Exactly solvable pieces for the SU(4) Heisenberg model on the staggered dimer square lattice, J = (1/3, 1/4, 1)

SU(4) spins, each with four colours, sit on the infinite staggered dimer square lattice. Its 2D cell has two sites (A1, A2), and A2(−1,1) is A2 shifted by (−1,1) cells. Each cell's four bonds form three symmetry classes:
class 1, J₁ = 1/3: A1–A2 (making dimers)
class 2, J₂ = 1/4: A1–A2(−1,1) (making dimers)
class 3, J₃ = 1: A1–A2(−1,0), A1–A2(0,1) (making chains)
H = Σ J Pᵢⱼ counts each bond once, and Pᵢⱼ swaps two sites' colours. Bound the ground-state energy per site, e.

Decimal bounds are rounded outwards (lower ones down, upper ones up). Gaps and percentages come from the printed numbers.

Let pₖ be the mean of ⟨P⟩ over class k. The classes have 1/2, 1/2 and 1 bonds per site, so e = (1/6)p₁ + (1/8)p₂ + p₃. An operator inequality on a small piece, averaged over its symmetry copies, constrains p₁, p₂ and p₃ in any state. Minimizing e under such constraints gives a lower bound. A piece's sites are numbered as listed. The sum C of all swaps within a set equals Σ (column − row) over the boxes of its Young diagram, which has at most four rows, and subsets' diagrams combine by the Littlewood–Richardson rule. Diagrams are given by row lengths, in the order of the C terms.

Single bonds allow −1 ≤ p₁, p₂, p₃ ≤ 1, so e ≥ −31/24, with the optimum p = (−1, −1, −1).

Stars.
(a) On the four-arm star {A1, A2, A2(−1,0), A2(0,1), A2(−1,1)}, P₁₂+P₁₃+P₁₄+P₁₅ = C(1…5) − C(2…5) has minimum −3, at [2,1³] [2,1,1] (C = −5, −2), and next −2, for example at [2,2,1] [2,2] (C = −2, 0). Its bonds 1–2 (class 1), 1–5 (class 2) and 1–3, 1–4 (class 3) give p₁ + p₂ + 2p₃ ≥ −3, which the last optimum's −4 violates.
By p₁ ≥ −1, p₃ ≥ −1 and (a), e = (1/24)p₁ + (3/4)p₃ + (1/8)(p₁ + p₂ + 2p₃) ≥ −1/24 − 3/4 − 3/8 = −7/6, now at p = (−1, 0, −1).

Complete multipartite pieces gain nothing, as p = (−1, 0, −1) still satisfies the one inequality kept for these pieces: p₁ + p₂ + 2p₃ ≥ −4, from equal weights on the square {A1, A1(1,0), A2, A2(0,1)} (opposite corners first).

Trial states give upper bounds.
A group of n sites, antisymmetrized in n colours, has P = −1 inside. Between groups of n and m sites with s colours in common, ⟨P⟩ = s/(nm).
Colour {A1, A2(−1,0), A1(−1,−1)} with 1,2,3 and {A2, A1(0,−1), A2(−1,−1)} with 1,2,4, and repeat by (1,2) and (1,−1). Then p₁ = 2/9, p₂ = 2/9 and p₃ = (4 × (−1) + 2 × 2/9)/6 = −16/27, so e ≤ −19/36 < −0.5277.
Colour {A1, A2(−1,0), A2(0,1), A1(1,1)} with 1,2,3,4, and repeat by (1,0) and (0,2). Then p₁ = 1/4, p₂ = 1/4 and p₃ = (3 × (−1) + 1/4)/4 = −11/16, so e ≤ −59/96 < −0.6145.
Random colours have e = 31/96, and the second state gains 15/16 on that.

Each row keeps the pieces above it, except in the last column. Gaps run from the exact fractions above to the −59/96 of the second state, relative to that gain.
pieces added | inequalities kept for these pieces (the strongest for each left side) | e ≥ | gap | e ≥ from these and single bonds
single bonds | 6 | −1.2917 | 72% | −1.2917
stars | 8 | −1.1667 | 59% | −1.1667
complete multipartite pieces | 1 | −1.1667 | 59% | −1.2917
Of the inequalities kept in all rows together, seven aren't printed above, as no bound in the table needs them.

So −1.1667 ≤ e ≤ −0.6145. The second state leaves slack 5/4 in p₁ ≥ −1, 5/16 in p₃ ≥ −1 and 17/8 in (a). Multiplied by 1/24, 3/4 and 1/8, that is 9.4%, 42.5% and 48.1% of the gap of 53/96. With e ≤ −59/96, single bonds and the lettered inequalities force p₃ ≤ −0.322. Separable pairs have p₃ ≥ 0, so there are entangled bonds in class 3.

Varying J₂ alone needs no new inequality. The bound is then a broken line:
J₂ | optimal p | e ≥
0 to 1/3 | (−1, 0, −1) | −7/6
1/3 to 2 | (0, −1, −1) | −1 − (1/2)J₂